Weighted clusters for the mixed-field Ising antiferromagnet on a planar tiling (4³; 4⁴; 4⁶), J = (0.8, 1, 0.8), g = 3, h = 1.5

Spins 1/2 with Pauli matrices X, Y, Z sit on an infinite planar tiling with the polygons (4³; 4⁴; 4⁶) around its vertices. Its 2D cell has twelve sites (A, B1 to B6, C1 to C3, D1, D2), and D2(1,−1) is D2 shifted by (1,−1) cells. Each cell's 24 bonds form three symmetry classes:
class 1, J₁ = 0.8: B1–D1, B2–D1, B3–D1, B4–D2, B5–D2(1,−1), B6–D2 (making three-arm stars)
class 2, J₂ = 1: B1–C1, B1–C2, B2–C1, B2–C3, B3–C2, B3–C3, B4–C1, B4–C2(−1,1), B5–C2, B5–C3(0,−1), B6–C1, B6–C3(−1,0) (making a connected net)
class 3, J₃ = 0.8: A–B1, A–B2(0,−1), A–B3(−1,0), A–B4(0,−1), A–B5, A–B6 (making six-arm stars)
H = Σ J ZᵢZⱼ − h Σ Xᵢ − g Σ Zᵢ counts each bond once, with g = 3 and h = 1.5. Bound the ground-state energy per site, e.

Bounds are rounded outwards (lower ones down, upper ones up), and a tiny safety margin can shift even round values. Gaps and percentages come from the printed numbers.

Let z₁, z₂, z₃ be the means of ⟨ZZ⟩ over each class, x(A), x(B), x(C), x(D) those of ⟨X⟩ over each letter's sites and m(A), m(B), m(C), m(D) those of ⟨Z⟩ over each letter's sites. Then e = 0.4 z₁ + z₂ + 0.4 z₃ − 0.125 x(A) − 0.75 x(B) − 0.375 x(C) − 0.25 x(D) − 0.25 m(A) − 1.5 m(B) − 0.75 m(C) − 0.5 m(D). A site's X term anticommutes with its half of its bonds plus its Z term, of norm 5.4 at an A site, 4.8 at a B site, 5 at a C site and 4.2 at a D site. Their squares add, so e ≥ −(1/12)√(1.5² + 5.4²) − (1/2)√(1.5² + 4.8²) − (1/4)√(1.5² + 5²) − (1/6)√(1.5² + 4.2²) ≥ −5.0299.

Any state bounds e from above. These repeat a unit along the given cell vectors, perhaps with commuting or disjoint gates on top, so that interval arithmetic can evaluate them on the infinite lattice.
optimized unit | repeated by | e ≤
twelve unentangled spins | (1,0) (0,1) | −2.5428
twelve spins with 24 commuting gates exp(−iθSᶻSᶻ), one a bond, in local axes | (1,0) (0,1) | −2.5581
one 16-site and one 8-site cluster | (1,0) (1,−2) | −2.5546
one 16-site and one 8-site cluster joined by five 4-site gates | (1,0) (1,−2) | −2.5601

For Anderson's cluster bound, spread one cell's total couplings, 4.8 for z₁, 12 for z₂, 4.8 for z₃, −1.5 for x(A), −9 for x(B), −4.5 for x(C), −3 for x(D), −3 for m(A), −18 for m(B), −9 for m(C) and −6 for m(D), over the matching terms in a cluster, to make an operator W. Averaged over its symmetry copies, ⟨W⟩ = 12e in the ground state, so e ≥ λ/12 for its lowest eigenvalue λ. The weights can be tuned, and other terms added with weights that cancel over equivalent places, since neither changes that average. These are five of 35 clusters tried with tuned weights, each the best trade-off of bound and simplicity in its size range, except IV, picked as a weaker contrast:
I, a class-2 bond with four of its six neighbours: B1, C1, D1, B2, C2, A
II, a square with four of its seven neighbours: B1, C1, B2, D1, C2, C3, A, A(0,1)
III, a square with six of its ten neighbours and one further site: A, B1, C1, B6, B2, B4, A(0,1), D1, D2, C2, C3(−1,0)
IV, C1 with its four neighbours and six further sites: C1, B1, B2, B4, B6, D1, D2, A, A(0,1), B3, B5(−1,1)
V, C1 with its four neighbours and eight further sites: C1, B1, B2, B4, B6, D1, D2, A, A(0,1), C2, C3, C3(−1,0), C2(−1,1)

The table has certified lower bounds on e, with the number of free weights in brackets. The gap is from a row's best bound to the best trial state's energy, relative to that energy's magnitude, 2.5601.
cluster | sites | bonds by class | equal weights | tuned weights | added pair terms | added three-site terms | gap | seconds
I | 6 | 2+3+1 | −2.7502 | −2.5849 (7) | −2.5838 (31) | −2.5838 (107) | 0.93% | 0.6
II | 8 | 2+4+2 | −2.6509 | −2.5788 (3) | −2.5750 (22) | −2.5747 (118) | 0.57% | 2
III | 11 | 4+6+4 | −2.8444 | −2.5684 (10) | −2.5664 (64) | not run | 0.25% | 9
IV | 11 | 6+4+4 | −2.8919 | −2.5790 (3) | −2.5741 (17) | not run | 0.55% | 1
V | 13 | 4+8+4 | −2.7936 | −2.5657 (3) | −2.5648 (22) | not run | 0.18% | 22
On V, tuned weights close 98% of the gap from −2.7936 and added pair terms 0.39%.

Number the sites of II from 1 to 8. Each row's terms share its weight evenly.
for | terms | equal weight | mean in a ground state of that W | tuned weight
z₁ | 1–4, 3–4 | 4.8 | 0.383 | 4.8
z₂ | 1–2, 2–3 | 6 | −0.717 | 7.9
z₂ | 1–5, 3–6 | 6 | 0.105 | 4.1
z₃ | 1–7, 3–8 | 4.8 | −0.558 | 4.8
x(A) | 7, 8 | −1.5 | 0.809 | −1.5
x(B) | 1, 3 | −9 | 0.438 | −9
x(C) | 2 | −1.5 | 0.612 | −3.9
x(C) | 5, 6 | −3 | 0.966 | −0.6
x(D) | 4 | −3 | 0.862 | −3
m(A) | 7, 8 | −3 | −0.550 | −3
m(B) | 1, 3 | −18 | 0.861 | −18
m(C) | 2 | −3 | −0.740 | −5.8
m(C) | 5, 6 | −6 | 0.198 | −3.2
m(D) | 4 | −6 | 0.487 | −6
Equal weights let z₂ be −0.717 on 1–2 but 0.105 on the equivalent 1–5. Tuning gives these two terms the weights 4.0 and 2.1, and both means become −0.274 in a mixture of the tuned W's lowest states. With these rounded weights, interval Cholesky factorization proves W ≥ −30.9452, so e ≥ −2.5788.

That optimum still tells apart operators that the lattice makes equivalent. Added terms equalize the set below, the best of up to four tried, using one of the 19 further free weights.
added terms | mean beforehand | weight
Z₂Z₇, Z₂Z₈ | 0.209 | −0.4
Z₅Z₇, Z₆Z₈ | 0.318 | 0.4
The 14 earlier weights are now 4.8, 7.6, 4.4, 4.8, −1.5, −9, −4.2, −0.3, −3, −3, −18, −5.6, −3.4, −6. With this rounding, W ≥ −30.9227, so e ≥ −2.5769, a gain of 0.0019. The table's −2.5750 comes from a separate certificate, with all 22 free weights tuned to seven decimals.

The best lower bound is the table's entry for V with added pair terms, whose certificate isn't printed. So −2.5648 ≤ e ≤ −2.5601, which is 0.0173 to 0.0220 below the unentangled state's −2.5428. Diagonalizing 12 sites with periods (1,0) (0,1) gives an uncertified −2.5639.
uncertified mean | optimum of cluster V | best trial state | difference × coefficient in e
z₁ | 0.3890 | 0.4020 | 0.0052
z₂ | −0.3265 | −0.3629 | −0.0364
z₃ | −0.5597 | −0.5970 | −0.0149
x(A) | 0.7910 | 0.7564 | 0.0043
x(B) | 0.4379 | 0.4020 | 0.0269
x(C) | 0.9150 | 0.9157 | −0.0003
x(D) | 0.8636 | 0.8800 | −0.0041
m(A) | −0.5606 | −0.6383 | 0.0194
m(B) | 0.8673 | 0.9044 | −0.0557
m(C) | −0.2937 | −0.3601 | 0.0498
m(D) | 0.4862 | 0.4654 | 0.0104
The last column adds up to 0.0046, which differs from cluster V's gap of 0.0047 owing to rounding.

Retuning cluster III, without added terms, at other values of h gives these bounds, beside some of its uncertified means:
h | e ≥ | x(A) | x(B) | x(C) | x(D)
0 | −2.0001 | 0.00 | 0.00 | 0.00 | 0.00
0.5 | −2.0785 | 0.27 | 0.10 | 0.46 | 0.63
1 | −2.2781 | 0.54 | 0.24 | 0.76 | 0.83
2 | −2.9372 | 0.91 | 0.71 | 0.90 | 0.81
2.5 | −3.3475 | 0.93 | 0.81 | 0.90 | 0.82
3.5 | −4.2193 | 0.94 | 0.88 | 0.92 | 0.87
Used as a trial state at another h, the original ground state has energy e + (−(1/12)x(A) − 0.5 x(B) − 0.25 x(C) − (1/6)x(D))(h − 1.5), which can't be below that row's bound. Since e ≤ −2.5601, h = 2 gives (1/12)x(A) + 0.5 x(B) + 0.25 x(C) + (1/6)x(D) ≤ (−2.9372 + 2.5601)/(−0.5) ≤ 0.755 and h = 1 gives (1/12)x(A) + 0.5 x(B) + 0.25 x(C) + (1/6)x(D) ≥ (−2.2781 + 2.5601)/0.5 ≥ 0.564.